Raising a lower bound for paired electrons, a few operators at a time: 4 electrons in 4 orbitals of fulminic acid with its C–N bond stretched to 2.65 Å

Fulminic acid (CHNO, SMILES C#[N+][O-]), with its C–N bond stretched from 1.15 to 2.65 Å. It lies along z. Bond lengths in Å: N–O 1.18. We keep 4 electrons in 4 localized RHF/cc-pVDZ orbitals, and freeze the other 18. Filled in the mean field: 1 = πx(C–N), 2 = πy(C–N). Empty: 3 = πy*(C–N–O), 4 = πx*(C–N–O).

We keep only the states in which every orbital is empty or holds a pair (seniority zero), so that each orbital is a pseudospin. Let b_p remove the pair from orbital p, and n_p = b_p†b_p. Operators on different orbitals commute, b_p b_p = 0 and b_p b_p† = 1 − n_p. Then H = Σ ε_p n_p + Σ_(p<q) [V_pq n_p n_q + K_pq (b_p†b_q + b_q†b_p)], where ε is the energy of a pair, V the repulsion of two pairs and K the exchange integral. It is defined by these rounded values, in millihartree, and any others are zero.
ε1 = −2403, ε2 = −2403, ε3 = −1628, ε4 = −1628
V12 = 1473, V13 = 1122, V14 = 965, V23 = 965, V24 = 1122, V34 = 1781
K12 = 17, K13 = 8, K14 = 120, K23 = 120, K24 = 8, K34 = 18

E₀ is the lowest energy of this H for 2 pairs. Leaving out states can only raise the energy, so a lower bound for this H is not one for the whole active space. ⟨H⟩ is linear in the moments, the expectation values of normal-ordered products. As H is real, we can take the state to be real, so that a product and its adjoint have the same moment. Minimizing ⟨H⟩ over all values of the moments that meet a chosen set of necessary conditions is a semidefinite program, and gives a lower bound (the moment or sum-of-squares hierarchy, or bootstrap).

The conditions that we impose are:
- Products of occupations have the moments of some probability distribution over determinants with 2 pairs. Any other moment has the box bounds ±0.5.
- The square O†O has ⟨O†O⟩ ≥ 0 for every real combination O of the operators in a chosen basis, so that their moment matrix ⟨A†B⟩ is positive semidefinite. The basis can hold products of b, b† and n on up to two orbitals. The matrix has a block for each change in the number of pairs: b (with nb), b† (with nb†), b†b (with 1, n and nn), bb and b†b†. A moment enters the program when it first appears in H or in a condition, so a larger basis can bring new unknowns. So we test a candidate on the known part of its matrix, leaving out the operators whose products with it are new moments.

This H is small enough to diagonalize, so we do that first. To make a trial state, we take the main kets of the exact lowest state, and optimize and round their amplitudes. This trial state, which we don't normalize, gives an upper bound. Its kets list the orbitals that hold a pair.
ψ = 100|1 2⟩ − 26|1 3⟩ − 26|2 4⟩ + 3|3 4⟩
Its energy is U ≈ −3394.216, and its correlation energy, counted from its first ket, is 61. The orbitals hold 1.88, 1.88, 0.12 and 0.12 electrons. By the gap we mean U minus the lower bound, and by a gain or loss a rise or fall of the lower bound. We also use E₀ to judge our progress and decide when to stop.

We start with an empty basis. The bound is then −3624.0.

At each step we look for single operators or small groups that would rule out the current minimizer, and shortlist them, mainly by cheap estimates that use ψ. We try each candidate by solving again, and keep the one that raises the bound most per operator. Those that we show or work through are picked afterwards: the winner, and a sample that favours large gains and violations. Choices are made before rounding, and ties or very near ties are broken arbitrarily. Gains, losses and computed bounds follow from the rounded gaps, so a very small gain or loss shows as zero. Moments, matrix entries, weights and other diagnostics are each rounded from unrounded values, so they can disagree in the last digits, or show as zero when small. Numbers are computed in floating point unless they are called proved. Proved bounds are rounded outwards, and the windows between them come from the printed numbers, as do percentages. By the minimizer we mean the optimal moments, taken near their analytic centre if they aren't unique.

The dual solution is a certificate: it writes ⟨H⟩ as the bound plus nonnegative terms, such as weighted squares. A term's slack is its value in ψ, so the slacks add up to the gap and show where the bound, or ψ, falls short. In a tight certificate, an operator's square can therefore have a large weight only if the operator nearly annihilates ψ. A certificate's split into squares isn't unique, so squares that we quote in different places can come from different splits. In tables, O combines the new operators, and perhaps some already in the basis, so that its square has a negative average at the minimizer.

Step 1. The gap is 229.8. We try 22 candidates, and show 9.
The off-diagonal moments that lower the minimizer's energy most, relative to ψ, are ⟨b1†b4⟩ = −0.5 (−0.24 in ψ; coefficient 240 in ⟨H⟩, counting every term with this moment), ⟨b2†b3⟩ = −0.5 (−0.24 in ψ; coefficient 240 in ⟨H⟩) and ⟨b3†b4⟩ = −0.5 (0.00 in ψ; coefficient 36 in ⟨H⟩).
add | O | ⟨O†O⟩ | in ψ | gain
n1, b1†b4 | b1†b4 + 0.4 n1 | −0.24 | 0.022 | 88.4
b3†b2, n3 | n3 + 0.4 b3†b2 | −0.24 | 0.022 | 74.0
b2, b3 | b3 + 0.4 b2 | −0.24 | 0.022 | 66.1
b1†, b2†, b3† | b1† + b2† + 0.6 b3† | −1.8 | 0.18 | 91.1
b1†, b2†, b4† | b1† + b2† + 0.6 b4† | −1.8 | 0.18 | 91.1
b2†, n2b3† | b2† + 0.4 n2b3† | −0.24 | 0.022 | 74.0
b3†, n3b2† | n3b2† + 0.4 b3† | −0.24 | 0.022 | 88.4
b4†, n4b1† | n4b1† + 0.4 b4† | −0.24 | 0.022 | 88.4
n1b4†, n4b1† | n4b1† + 0.4 n1b4† | −0.24 | 0.022 | 88.4
We keep n1 and b1†b4. To see why b1†b4 and n1 go together, note that b1†b4|2 4⟩ = n1|1 2⟩. These kets have amplitudes −26 and 100 in ψ, so they cancel in b1†b4 + 0.26 n1. Its square averages to 0.0012 in ψ, against 0.060 for b1†b4 alone. The new certificate has n1 in the square of b1†b4 + 0.26 n1, with weight 456, and its cross terms with n1 supply all of the coefficient 240 of ⟨b1†b4⟩ in ⟨H⟩.

Step 2. The gap is 141.4. We try 22 candidates, and show 11.
(a) The minimizer has ⟨b2†b3⟩ = −0.5 (−0.24 in ψ; coefficient 240 in ⟨H⟩), ⟨n2⟩ = 1, ⟨n3⟩ = 0 and ⟨n2n3⟩ = 0. For O = b2†b3 + 0.4 n2,
⟨O†O⟩ = [⟨n3⟩ − ⟨n2n3⟩] + 0.16⟨n2⟩ + 0.8⟨b2†b3⟩ = 0.00 + 0.16 − 0.40 = −0.24, against 0.022 in ψ.
Adding n2 and b2†b3 would bring in the new moments ⟨n1b2†b3⟩, ⟨n2b1†b4⟩ and ⟨b1†b3†b2b4⟩, and constrain ⟨b2†b3⟩, whose box-bound term has slack 63. They gain 88.4, though neither helps alone.
(b) For O = b2†b3 + 0.4,
⟨O†O⟩ = [⟨n3⟩ − ⟨n2n3⟩] + 0.16 + 0.8⟨b2†b3⟩ = 0.00 + 0.16 − 0.40 = −0.24, against 0.032 in ψ.
Adding the constant and b2†b3 would bring in the new moments ⟨n1b2†b3⟩ and ⟨b1†b3†b2b4⟩, and constrain ⟨b2†b3⟩, whose box-bound term has slack 63. They gain 86.0, though neither helps alone.
(c) For O = n3b2† + 0.4 n2b3†,
⟨O†O⟩ = [⟨n3⟩ − ⟨n2n3⟩] + 0.16[⟨n2⟩ − ⟨n2n3⟩] + 0.8⟨b2†b3⟩ = 0.00 + 0.16 − 0.40 = −0.24, against 0.022 in ψ.
Adding n2b3† and n3b2† would constrain ⟨b2†b3⟩, whose box-bound term has slack 63. They gain 88.4.
Gains from other candidates: the constant, b2†b3 and b3†b4 → 103.4; b1†b2 → 9.4; b3†b2 and n3 → 77.8; b2 and b3 → 71.8; b2, b3 and b4 → 97.4; b1†, b2† and b3† → 90.8; b3† and n3b2† → 88.4; n3b4† and n4b3† → 17.9.
We keep n2 and b2†b3. Note that b2†b3|1 3⟩ = n2|1 2⟩. These kets have amplitudes −26 and 100 in ψ, so they cancel in b2†b3 + 0.26 n2. Its square averages to 0.0012 in ψ, against 0.060 for b2†b3 alone. The new certificate has n2 in the square of b2†b3 + 0.26 n2, with weight 456, and its cross terms with n2 supply all of the coefficient 240 of ⟨b2†b3⟩ in ⟨H⟩.

Step 3. The gap is 53.0. We try 22 candidates, and show 10.
Terms with most slack, taking at most one from each block: 36(0.5 + ⟨b3†b4⟩) has 18; 34(0.5 + ⟨b1†b2⟩) has 17.
(a) The minimizer has ⟨b3†b4⟩ = −0.5 (0.00 in ψ; coefficient 36 in ⟨H⟩), ⟨n3⟩ = 0.06, ⟨n4⟩ = 0.06 and ⟨n3n4⟩ = 0. For O = n3b4† + n4b3†,
⟨O†O⟩ = [⟨n3⟩ − ⟨n3n4⟩] + [⟨n4⟩ − ⟨n3n4⟩] + 2⟨b3†b4⟩ = 0.06 + 0.06 − 1.00 = −0.88, against 0.12 in ψ.
Adding n3b4† and n4b3† would constrain ⟨b3†b4⟩, whose box-bound term has slack 18. They gain 15.6.
(b) The minimizer has ⟨b1†b2⟩ = −0.5 (0.00 in ψ; coefficient 34 in ⟨H⟩), ⟨n1⟩ = 0.94, ⟨n2⟩ = 0.94 and ⟨n1n2⟩ = 0.87. For O = b1†b2 + 0.8 n1 − 0.5 n2,
⟨O†O⟩ = [⟨n2⟩ − ⟨n1n2⟩] + 0.64⟨n1⟩ + 0.25⟨n2⟩ + 1.6⟨b1†b2⟩ − 0.8⟨n1n2⟩ = 0.07 + 0.60 + 0.24 − 0.80 − 0.70 = −0.59, against 0.19 in ψ.
Adding b1†b2 would bring in the new moment ⟨n1b2†b4⟩, and constrain ⟨b1†b2⟩ and ⟨b2†b4⟩, whose box-bound terms have slack 17 + 8 = 25. It gains 14.2.
Gains from other candidates: b2†b1 → 14.2; b3 and b4 → 15.6; b1†, b2† and b4† → 23.2; b1†, b2† and n2b4† → 23.1; b1†, b3† and n1b2† → 22.9; b1† and n1b2† → 14.7; b2†, b4† and n2b1† → 22.9; n1b2† and n2b1† → 14.7.
We keep b1†b2. The new certificate has b1†b2 in the square of b1†b2 + 0.84 n1 − 0.67 n2 + 0.39 b1†b4, with weight 20, and its cross terms with b1†b2 supply all of the coefficient 34 of ⟨b1†b2⟩ in ⟨H⟩.

Step 4. The gap is 38.8. We try 22 candidates, and show 9.
Off the diagonal, the energy is lowered most by ⟨b3†b4⟩ = −0.5 (0.00 in ψ; coefficient 36 in ⟨H⟩), ⟨b1†b3⟩ = −0.5 (0.00 in ψ; coefficient 16 in ⟨H⟩), ⟨b2†b4⟩ = −0.47 (0.00 in ψ; coefficient 16 in ⟨H⟩) and ⟨b1†b4⟩ = −0.258 (−0.236 in ψ; coefficient 240 in ⟨H⟩).
The minimizer has ⟨b3†b4⟩ = −0.5 (0.00 in ψ; coefficient 36 in ⟨H⟩), ⟨b1†b3⟩ = −0.5 (0.00 in ψ; coefficient 16 in ⟨H⟩), ⟨n1⟩ = 0.93, ⟨n3⟩ = 0.07, ⟨n4⟩ = 0.07 and ⟨b1†b4⟩ = −0.26. For O = b3 + 0.9 b4 + 0.5 b1,
⟨O†O⟩ = ⟨n3⟩ + 0.81⟨n4⟩ + 0.25⟨n1⟩ + 1.8⟨b3†b4⟩ + ⟨b1†b3⟩ + 0.9⟨b1†b4⟩ = 0.07 + 0.06 + 0.23 − 0.90 − 0.50 − 0.23 = −1.27, against 0.13 in ψ.
Adding b1, b3 and b4 would constrain ⟨b3†b4⟩ and ⟨b1†b3⟩, whose box-bound terms have slack 18.0 + 8.0 = 26.0. They gain 24.4.
Other candidates:
add | O | ⟨O†O⟩ | in ψ | gain
1, b3†b4 | b3†b4 + 0.4 | −0.17 | 0.22 | 16.3
b1†b3 | b1†b3 + 0.4 n1 | −0.25 | 0.15 | 9.5
b2†b4 | b2†b4 + 0.4 n1 | −0.25 | 0.15 | 9.4
n3, b3†b4 | n3 + b3†b4 | −0.86 | 0.12 | 15.4
b4†b2 | n1 + b1†b2 − 0.7 n2 + 0.7 b4†b2 | −0.56 | 0.34 | 9.7
b4†b3, n4 | b4†b3 + n4 | −0.86 | 0.12 | 18.0
b3, b4 | b3 + b4 | −0.86 | 0.12 | 15.4
n3b4†, n4b3† | n3b4† + n4b3† | −0.86 | 0.12 | 15.4
We keep b4†b2. Note that b1†b2|2 4⟩ = b4†b2|1 2⟩. These kets have amplitudes −26 and 100 in ψ, so they cancel in b1†b2 + 0.26 b4†b2. Its square averages to 0 in ψ, against 0.060 for b1†b2 alone. The new certificate has b4†b2 in the square of b1†b2 + 0.74 b1†b4 + 0.46 n1 + 0.3 b4†b2 + …, with weight 58.

Step 5. The gap is 29.08. We try 22 candidates, and show 9.
Terms with most slack: 36(0.5 + ⟨b3†b4⟩) has 18; 16(0.5 + ⟨b1†b3⟩) has 8.
(a) The minimizer has ⟨b1†b3⟩ = −0.5 (0.00 in ψ; coefficient 16 in ⟨H⟩), ⟨n1⟩ = 0.93, ⟨n3⟩ = 0.07 and ⟨n1n3⟩ = 0.07. For O = b1†b3 + 0.4 n1,
⟨O†O⟩ = [⟨n3⟩ − ⟨n1n3⟩] + 0.16⟨n1⟩ + 0.8⟨b1†b3⟩ = 0.00 + 0.15 − 0.40 = −0.25, against 0.15 in ψ.
Adding b1†b3 would bring in 4 new moments, and constrain ⟨b3†b4⟩ and ⟨b1†b3⟩, whose box-bound terms have slack 18.0 + 8.0 = 26.0. It gains 8.89.
(b) The minimizer has ⟨b3†b4⟩ = −0.5 (0.00 in ψ; coefficient 36 in ⟨H⟩), ⟨n4⟩ = 0.07 and ⟨b1†b4⟩ = −0.25. For O = b3 + 0.9 b4 + 0.5 b1,
⟨O†O⟩ = ⟨n3⟩ + 0.81⟨n4⟩ + 0.25⟨n1⟩ + 1.8⟨b3†b4⟩ + ⟨b1†b3⟩ + 0.9⟨b1†b4⟩ = 0.07 + 0.06 + 0.23 − 0.90 − 0.50 − 0.23 = −1.27, against 0.13 in ψ.
Adding b1, b3 and b4 would constrain ⟨b3†b4⟩ and ⟨b1†b3⟩, whose box-bound terms have slack 18.0 + 8.0 = 26.0. They gain 24.26.
(c) The minimizer has ⟨n3n4⟩ = 0. For O = n3b4† + n4b3†,
⟨O†O⟩ = [⟨n3⟩ − ⟨n3n4⟩] + [⟨n4⟩ − ⟨n3n4⟩] + 2⟨b3†b4⟩ = 0.07 + 0.07 − 1.00 = −0.86, against 0.12 in ψ.
Adding n3b4† and n4b3† would constrain ⟨b3†b4⟩, whose box-bound term has slack 18.0. They gain 15.53.
Gains from other candidates: the constant, b1†b3 and b3†b4 → 24.63; the constant, n3 and b3†b4 → 15.83; the constant and b3†b4 → 15.83; b4†b3 and n4 → 17.65; b3 and b4 → 15.53; b3†, n3b4† and n4b3† → 15.53.
We keep b1†b3.

Step 6. The gap is 20.19. We try 23 candidates, and show 8.
(a) The minimizer has ⟨n1b3†b4⟩ = −0.5 (0.00 in ψ; coefficient 0 in ⟨H⟩), ⟨n1⟩ = 0.94, ⟨n4⟩ = 0.06 and ⟨n3n4⟩ = 0. For O = b3†b4 + 0.5 n1,
⟨O†O⟩ = [⟨n4⟩ − ⟨n3n4⟩] + 0.25⟨n1⟩ + ⟨n1b3†b4⟩ = 0.06 + 0.24 − 0.50 = −0.20, against 0.29 in ψ.
Adding b3†b4 would bring in the new moments ⟨b1†b4†b2b3⟩, ⟨n4b1†b3⟩ and ⟨n2b3†b4⟩, and constrain ⟨n1b3†b4⟩, whose box-bound term has slack 18.0. It gains 15.12.
(b) The minimizer has ⟨n3⟩ = 0.07. For O = b4†b3 + 0.5 n1,
⟨O†O⟩ = [⟨n3⟩ − ⟨n3n4⟩] + 0.25⟨n1⟩ + ⟨n1b3†b4⟩ = 0.07 + 0.24 − 0.50 = −0.19, against 0.29 in ψ.
Adding b4†b3 would bring in 4 new moments, and constrain ⟨n1b3†b4⟩, whose box-bound term has slack 18.0. It gains 18.08.
(c) The minimizer has ⟨n1n4⟩ = 0. For O = n1n4 + 0.9 b4†b3,
⟨O†O⟩ = ⟨n1n4⟩ + 0.81[⟨n3⟩ − ⟨n3n4⟩] + 1.8⟨n1b3†b4⟩ = 0.00 + 0.06 − 0.90 = −0.84, against 0.048 in ψ.
Adding b4†b3 and n1n4 would bring in 7 new moments, and constrain ⟨n1b3†b4⟩, whose box-bound term has slack 18.0. They gain 18.35, and separately they gain 18.08 and 0.33.
Gains from other candidates: b3†b4 and n1n3 → 16.06; b4†b3 and n4 → 18.25; b4, n1b2 and n1b3 → 17.88; n1b3 and n1b4 → 17.93; b1b3 and b1b4 → 17.93.
We keep b4†b3.

If a square averages to −v at the minimizer, forcing it up to zero should raise the bound by about kv²/2, where k is its stiffness. A new operator often gains more than that, since it allows other squares too. One extra solve gives the stiffness of every square: 1/k = gᵀ(∇²Φ)⁻¹g, where g is the gradient of that average with respect to the independent moments, and Φ = −μ Σ log det is the interior-point solver's barrier, summed over the blocks and scalar inequalities, at the central path's point with μ = gap/200. These estimates can be a poor guide, so we leave them out at steps where box bounds account for much of the gap, and out of a step's table, or its set of worked examples, if that has an estimate far above the gap.

Step 7. The gap is 2.107. We try 23 candidates, and show 9.
Terms with most slack: the square of b1†b4 + 0.51 b2†b3 + 0.35 n1 + 0.22 b1†b2 + … with weight 312 has 1.1; 868⟨n3n4⟩ has 0.7.
add | lowest eigenvector of the enlarged matrix | eigenvalue −v | eigenvector's square in ψ | k | kv²/2 | gain
1, b3†b2 | 0.6 b1†b2 − 0.5 n2 + 0.3 b1†b4 + 0.5 + … | −0.017 | 0.0010 | 2800 | 0.40 | 0.944
1, n3 | 0.6 b1†b2 − 0.4 n3 − 0.4 n2 + 0.4 + … | −0.013 | 0.0005 | 4800 | 0.41 | 0.869
1, n3, n1n2 | 0.6 b1†b2 − 0.5 n3 + 0.3 n1 + 0.3 + … | −0.016 | 0.0008 | 4300 | 0.55 | 0.922
n3 | 0.7 b1†b2 + 0.4 b1†b4 + 0.4 n1 − 0.3 n3 + … | −0.0052 | 0.0031 | 14000 | 0.19 | 0.502
b4†b1, n4, n2n4 | 0.7 b2†b3 + 0.5 n4 + 0.4 n2n4 + 0.2 b4†b1 + … | −0.063 | 0.0032 | 120 | 0.24 | 1.157
n4 | 0.8 b2†b3 + 0.6 n4 + 0.2 n1 + 0.2 b4†b3 + … | −0.035 | 0.014 | 230 | 0.14 | 0.169
n2n4 | 0.8 b2†b3 + 0.6 n2n4 + 0.2 n1 + 0.1 b4†b3 + … | −0.035 | 0.014 | 280 | 0.17 | 0.255
b1, b4, n2b4 | 0.9 b4 − 0.4 n2b4 + 0.1 b1 | −0.0019 | 0.00008 | 330000 | 0.60 | 0.536
b1†b3†, b2†b3†, b3†b4† | 0.7 b2†b3† + 0.7 b1†b3† + 0.2 b3†b4† | −0.024 | <0.0001 | 1600 | 0.46 | 0.451
We keep n3.

Step 8. The gap is 1.605. We try 23 candidates, and show 9.
(a) The minimizer has ⟨n3b1†b4⟩ = −0.015 (−0.007 in ψ; coefficient 0 in ⟨H⟩), ⟨n1n3⟩ = 0.06 and ⟨n3n4⟩ = 0. For O = n3b4 + 0.2 n3b1,
⟨O†O⟩ = ⟨n3n4⟩ + 0.04⟨n1n3⟩ + 0.4⟨n3b1†b4⟩ = 0.0000 + 0.0024 − 0.0060 = −0.0036, against 0.00043 in ψ.
Adding n3b1 and n3b4 would give the enlarged matrix the lowest eigenvalue −0.0034, whose eigenvector's square has stiffness 130000, which suggests a gain of 0.75. They gain 1.505.
(b) The minimizer has ⟨n4b2†b3⟩ = −0.071 (−0.01 in ψ; coefficient 0 in ⟨H⟩), ⟨n1⟩ = 0.93, ⟨n3⟩ = 0.067, ⟨n2n3⟩ = 0.004, ⟨n2n4⟩ = 0.06, ⟨n1n2n4⟩ = 0 and ⟨n1b2†b3⟩ = −0.23. For O = b2†b3 + 0.7 n2n4 + 0.2 n1,
⟨O†O⟩ = [⟨n3⟩ − ⟨n2n3⟩] + 0.49⟨n2n4⟩ + 0.04⟨n1⟩ + 1.4⟨n4b2†b3⟩ + 0.4⟨n1b2†b3⟩ + 0.28⟨n1n2n4⟩ = 0.063 + 0.029 + 0.037 − 0.099 − 0.092 + 0.000 = −0.062, against 0.026 in ψ.
Adding n2n4 would bring in the new moment ⟨n2n4b1†b3⟩, and give eigenvalue −0.042 and stiffness 440, so we expect 0.39. It gains 0.394.
(c) The minimizer has ⟨n4⟩ = 0.061 and ⟨b1†b4⟩ = −0.238. For O = n3b4 + 0.9 b4 + 0.23 b1,
⟨O†O⟩ = ⟨n3n4⟩ + 0.81⟨n4⟩ + 0.0529⟨n1⟩ + 1.8⟨n3n4⟩ + 0.46⟨n3b1†b4⟩ + 0.414⟨b1†b4⟩ = 0.0000 + 0.0494 + 0.0492 + 0.0000 − 0.0069 − 0.0985 = −0.0068, against 0.00002 in ψ.
Adding b1, b4 and n3b4 would give eigenvalue −0.0035 and stiffness 210000, so we expect 1.3. They gain 1.299.
Gains from other candidates: the constant → 0.367; n4 → 0.226; b2†, n1b2† and n2b3† → 1.478; b3†, n1b2† and n3b2† → 1.440; n1b2†, n2b3† and n3b2† → 1.470; b1b3 and b3b4 → 1.505.
We keep n3b1 and n3b4. The new certificate has n3b1 in the square of n3b4 + 0.13 n3b1, with weight 894.

With 11 operators added, the bound is −3394.316 and the gap is 0.100. We stop here, because little is left to gain in this way.

Gains from completing one block: b†b → 0.068; b → 0.068; b† → 0.068; bb → 0.049; b†b† → 0.060.
Putting every allowed operator into the basis would leave a gap of 0.032.

To see which of the first 7 choices still matter, we take each out of the final basis in turn:
operators | gain when added | loss if removed now
n1, b1†b4 | 88.4 | 141.3
n2, b2†b3 | 88.4 | 99.6
b1†b2 | 14.2 | 26.17
b4†b2 | 9.7 | 9.36
b1†b3 | 8.89 | 27.26
b4†b3 | 18.08 | 19.08
n3 | 0.502 | 1.605

For a proof in whole numbers, we take the conditions that we chose, and leave out operators or split blocks wherever that loses little. We then search for whole numbers near their sum-of-squares certificate for 10⟨H⟩, by lattice reduction and simulated annealing. Each Gram matrix Z below is given by its lower triangle. It is positive semidefinite, since in Gaussian elimination every pivot is positive, and so Σ Z_AB ⟨A†B⟩ ≥ 0.

b2†b3: 4266
b1†b4: 416 3864
b1†b3: 154 180 1760
b1†b2: 768 80 711 925
n1: 711 1200 80 170 457
b4†b3: 62 651 −473 −416 180 366
n3: −670 −677 0 −154 −297 −103 212
n2: 489 −105 0 53 33 0 −49 65
b4†b2: 204 159 0 105 80 0 −62 14 26
Pivots: 4266, 3823, 1747, 520, 1.3, 4.0, 1.7, 0.11, 0.02

n3b4: 9047
n3b1: 1150 147
Pivots: 9047, 0.82

Subtract the averages of all these from 10⟨H⟩. For example, these coefficients of 10⟨H⟩ split as follows:
⟨b1†b2⟩: 340 = 340 (b†b)
⟨b1†b3⟩: 160 = 160 (b†b)
⟨b1†b4⟩: 2400 = 2400 (b†b)
⟨b2†b3⟩: 2400 = 2400 (b†b)
⟨b2†b4⟩: 160 = 160 (b†b)
⟨b3†b4⟩: 360 = 360 (b†b)
The part of the remainder that has only occupations is −24487⟨n1⟩ − 25046⟨n2⟩ − 22884⟨n3⟩ − 20144⟨n4⟩ + 15589⟨n1n2⟩ + 13427⟨n1n3⟩ + 13514⟨n1n4⟩ + 14014⟨n2n3⟩ + 11246⟨n2n4⟩ + 9129⟨n3n4⟩.
Its values on determinants are −33944 on n1n2, −33944 on n1n3, −33944 on n2n4, −33916 on n2n3, −33899 on n3n4 and −31117 on n1n4.
Every other moment cancels.
So E₀ ≥ −33944/10. The computed bound was −3394.316, so this shorter proof gives up 0.084.

With the trial state, we have proved −3394.400 ≤ E₀ ≤ −3394.215, a window of 0.185, or 0.30% of ψ's correlation energy. Our earlier diagonalization gave E₀ ≈ −3394.248, so the lower bound is off by 0.152 and the upper by 0.033.